Ground-state bootstrap of a Fermi–Pasta–Ulam–Tsingou chain with fixed ends

On the whole of ℝ², with ħ = 1, H = ½(p_x² + p_y²) + V and
  V = [x² + (y − x)² + y²] + 0.5[x³ + (y − x)³ − y³] + 0.25[x⁴ + (y − x)⁴ + y⁴].
Bound the ground energy E₀ on both sides.

Bounds, including derived ones, are rounded outwards (lower ones down, upper ones up). Widths and growth factors come from the printed numbers, and keep two significant digits.

Expanded, V = 0.5x⁴ − x³y + 1.5x²y² − xy³ + 0.5y⁴ + 1.5x²y − 1.5xy² + 2x² − 2xy + 2y². The ground state is invariant under (x, y) → (−y, −x). The partial derivatives of V are
  V_x = 2x³ − 3x²y + 3xy² − y³ + 3xy − 1.5y² + 4x − 2y
  V_y = −x³ + 3x²y − 3xy² + 2y³ + 1.5x² − 3xy − 2x + 4y
Stationarity, ⟨[H, O]⟩ = 0, gives
  O = xp_x: ⟨p_x²⟩ = 2⟨x⁴⟩ − 3⟨x³y⟩ + 3⟨x²y²⟩ − ⟨xy³⟩ + 3⟨x²y⟩ − 1.5⟨xy²⟩ + 4⟨x²⟩ − 2⟨xy⟩
  O = p_x: 2⟨x³⟩ − 3⟨x²y⟩ + 3⟨xy²⟩ − ⟨y³⟩ + 3⟨xy⟩ − 1.5⟨y²⟩ + 4⟨x⟩ − 2⟨y⟩ = 0
So E₀ = ⟨ε⟩, with ε = 1.5x⁴ − 3x³y + 4.5x²y² − 3xy³ + 1.5y⁴ + 3.75x²y − 3.75xy² + 4x² − 4xy + 4y².

Every state has ⟨O†O⟩ ≥ 0, and the ground state also has ⟨O†[H, O]⟩ ≥ 0, as O cannot lower its energy. For O = ∂_x + W, with a polynomial W, these are ⟨P⟩ ≥ 0 and ⟨N⟩ ≥ 0, where
  P = xV_x + W² − W_x, N = ½V_xx − 2WV_x + 0.5|∇W|², and likewise in the other variables.

From below:
  O = ∂_x − 0.04 + 2.1x − 0.56y + 0.09x² + 0.35xy − 0.23y²: P₁ = 2.0081x⁴ − 2.937x³y + 3.0811x²y² − 1.161xy³ + 0.0529y⁴ + 0.378x³ + 4.3692x²y − 2.858xy² + 0.2576y³ + 8.4028x² − 4.38xy + 0.332y² − 0.348x − 0.3052y − 2.0984
  O = ∂_y + 0.04 − 0.56x + 2.1y + 0.23x² − 0.35xy − 0.09y²: P₂ = 0.0529x⁴ − 1.161x³y + 3.0811x²y² − 2.937xy³ + 2.0081y⁴ − 0.2576x³ + 2.858x²y − 4.3692xy² − 0.378y³ + 0.332x² − 4.38xy + 8.4028y² + 0.3052x + 0.348y − 2.0984
  ε − 0.5P₁ − 0.5P₂ = 0.4695x⁴ − 0.951x³y + 1.4189x²y² − 0.951xy³ + 0.4695y⁴ − 0.0602x³ + 0.1364x²y − 0.1364xy² + 0.0602y³ − 0.3674x² + 0.38xy − 0.3674y² + 0.0214x − 0.0214y + 2.0984
This equals 2.017 + vᵀGv, where the positive pivots of G's Gaussian elimination show that it is a sum of squares:
  v = (y², xy, x², y, x, 1), G = [0.4695, −0.4755, 0.445, 0.0301, −0.03, −0.188; −0.4755, 0.5289, −0.4755, −0.0382, 0.0382, 0.194; 0.445, −0.4755, 0.4695, 0.03, −0.0301, −0.188; 0.0301, −0.0382, 0.03, 0.0086, −0.004, −0.0107; −0.03, 0.0382, −0.0301, −0.004, 0.0086, 0.0107; −0.188, 0.194, −0.188, −0.0107, 0.0107, 0.0814], pivots ≈ 0.47, 0.047, 0.035, 0.0052, 0.0051, 0.0034
Hence E₀ ≥ 2.017.

From above:
  O = ∂_x + 2.6x: N₃ = −10.4x⁴ + 15.6x³y − 15.6x²y² + 5.2xy³ − 15.6x²y + 7.8xy² − 17.8x² + 7.4xy + 1.5y² + 1.5y + 5.38
  O = ∂_y + 2.6y: N₄ = 5.2x³y − 15.6x²y² + 15.6xy³ − 10.4y⁴ − 7.8x²y + 15.6xy² + 1.5x² + 7.4xy − 17.8y² − 1.5x + 5.38
  −ε − 0.22N₃ − 0.22N₄ − 0.03V_x + 0.03V_y = 0.788x⁴ − 1.576x³y + 2.364x²y² − 1.576xy³ + 0.788y⁴ − 0.09x³ + 1.578x²y − 1.578xy² + 0.09y³ − 0.369x² + 0.564xy − 0.369y² + 0.15x − 0.15y − 2.3672
This equals −2.55 + vᵀGv:
  v = (y², xy, x², y, x, 1), G = [0.788, −0.788, 0.26, 0.045, −0.3, −0.29; −0.788, 1.844, −0.788, −0.489, 0.49, 0.36; 0.26, −0.788, 0.788, 0.299, −0.045, −0.29; 0.045, −0.489, 0.299, 0.211, −0.078, −0.075; −0.3, 0.49, −0.045, −0.078, 0.211, 0.075; −0.29, 0.36, −0.29, −0.075, 0.075, 0.1828], pivots ≈ 0.79, 1.1, 0.44, 0.013, 0.012, 0.0081
Hence E₀ ≤ 2.55.

Give weight 1 to x and y and weight 2 to each momentum. Both conditions, for all O up to a total weight, and stationarity, for products of two such O, form a semidefinite program in the moments. Its least and greatest ⟨H⟩ bound E₀, and its duals are checked exactly. The width between the bounds is relative to the zero-point energy, E₀ − min V ≈ 2.12.

constraints | free moments | lower | upper | width | seconds
⟨V⟩ with position moments only | 8 | −0.0001 | none | — | 0.02
weight 2, without ⟨O†[H, O]⟩ ≥ 0 | 7 | 2.027 | none | — | 0.02
weight 2 (8 operators) | 9 | 2.027 | 2.33 | 0.14 | 0.04
weight 3 (16 operators) | 19 | 2.11713 | 2.1222 | 0.0024 | 0.07
weight 4 (30 operators) | 29 | 2.11770072 | 2.117720 | 9.1×10⁻⁶ | 0.2
weight 5 (50 operators) | 47 | 2.11770165 | 2.11770167 | 9.4×10⁻⁹ | 0.8

Trial states give E₀ ≤ 2.216 (Hartree product) and E₀ ≤ 2.11770167 (44 oscillator states a variable). The bootstrap's upper bound passes the first at weight 3.

With constraints left out at weight 3, each bound's distance from the opposite end of the best interval, [2.11770165, 2.11770167], grows by the factor in brackets:

restriction | lower | upper
momenta appear in no product | 2.1137 (×7.0) | 2.29 (×38)
no O above weight 2 mixes variables | 2.107 (×19) | 2.151 (×7.4)
⟨O†O⟩ only without momenta | 1.21 (×1600) | 2.23 (×25)
⟨O†[H, O]⟩ ≥ 0 only to weight 2, stationarity kept | 2.027 (×160) | 2.33 (×47)
⟨O†O⟩ only to weight 2 | 2.027 (×160) | 2.31 (×43)

The same constraints bound other means. The further columns are uncertified.

mean of | certified at weight 3 | a loose optimum at weight 2, without ⟨O†[H, O]⟩ ≥ 0 | Hartree product state
x | [0.01690, 0.01789] | 0.021 | 0.035
x² | [0.2391, 0.2407] | 0.26 | 0.21
xy | [0.0657, 0.0671] | 0.066 | −0.0012
x⁴ | [0.1680, 0.1719] | 0.11 | 0.13
p_x² | [1.1389, 1.1431] | 1.06 | 1.20

The covariance of x and y is in [0.0659, 0.0675], so they are correlated. O = x + y − 0.08x² + 0.08y² − 0.02x³ − 0.02x²y − 0.02xy² − 0.02y³ has zero mean, ⟨O[H, O]⟩ ≤ 0.9584 and ⟨O²⟩ ≥ 0.5869, so E₁ − E₀ ≤ 1.633 (diagonalization gives 1.626). The variance of x is at least 0.238, so the dipole sum rule makes its polarizability at least 4 × 0.238² ≥ 0.226.